Proving the ground-state spin of a pentagonal bipyramid as the repulsion varies

The seven sites have one orbital each, and the 15 bonds are 1–2–3–4–5–6, 1–5, 1–6, 1–7, 2–6, 2–7, 3–6, 3–7, 4–6, 4–7 and 5–7. The Hamiltonian is H = −Σ tᵢⱼhᵢⱼ + U Σ nᵢ↑nᵢ↓, where hᵢⱼ = Σσ (c†ᵢσ cⱼσ + h.c.) hops along a bond. The hopping tᵢⱼ is 1.5 on 1–2, 1–5, 2–3, 3–4 and 4–5, and 1 on the other bonds.

E(S) is the finite model's lowest energy with eight electrons and total spin S. Which spin is lowest at each point of 12 ≤ U ≤ 24?

Lower bounds are rounded down (after a tiny safety margin that can shift even round values), intervals where the spin is proved are rounded inwards, and those that contain a crossing outwards. Percentages come from the printed intervals.

The one-electron levels are −5, −0.927 (twice), 0, 2 and 2.427 (twice), so eight free electrons close a shell below a gap of 2.000. Values on a grid prove nothing in between, but each E is a minimum of functions linear in U, and so is concave. It therefore lies above the chord through any two lower bounds, between their points, and below the straight line ⟨H(U)⟩ of any one trial state, whose slope is that state's number of doubly occupied sites. The lower bounds below come from verified Cholesky factorizations (the numbers of multiplets are 490 for S = 0 and 588 for S = 1; 1.1 s in all), and the lines from the lowest state at each point, rounded upwards.

U | E(0) ≥ | line above E(0) | E(1) ≥ | line above E(1) | other spins ≥
12 | 5.5507 | −8.8759 + 1.2023U | 5.6781 | −8.334 + 1.1677U | 6.5993
16 | 10.1786 | −7.7619 + 1.1213U | 10.2067 | −7.4503 + 1.1036U | 10.7959
18 | 12.3960 | −7.3552 + 1.0973U | 12.3931 | −7.1159 + 1.0839U | 12.8635
20 | 14.5720 | −7.0195 + 1.0796U | 14.5453 | −6.8354 + 1.0691U | 14.9182
24 | 18.8388 | −6.5016 + 1.0559U | 18.7778 | −6.3955 + 1.0489U | 18.9999

The lines above E(1) from U = 20 and 24 meet at U ≈ 21.77723, at a height of 16.4466. The nearest rival chord, under E(0), is at 16.4678 there and clears both ends too, so S = 1 on that whole interval. Between U = 16 and 18, the chord under E(1) minus the line −7.7619 + 1.1213U above E(0) goes from 0.0278 to −0.0284, which gives S = 0 from 16 up to 16.989. Between U = 18 and 16, the chord under E(0) minus the line −7.1159 + 1.0839U above E(1) goes from 0.0017 to −0.0479, which gives S = 1 from 18 down to 17.94. The points were chosen one at a time, each near the middle of a long stretch that was still open. Using every interval's chords and the lines from its two ends, they decide this much:

point added | proved | share of the range left open
12 and 24 | S = 0 on (12, 13.14); S = 1 on (22.97, 24) | 82%
20 | S = 0 on (12, 13.34); S = 1 on (19.57, 24) | 52%
16 | S = 0 on (12, 16.75); S = 1 on (19.14, 24) | 20%
18 | S = 0 on (12, 17.24); S = 1 on (17.94, 24) | 5.8%

The singlet and the triplet cross somewhere in 17.24 ≤ U ≤ 17.94. At U = 18 their lines' slopes are 1.0973 and 1.0839, so raising U favours the triplet.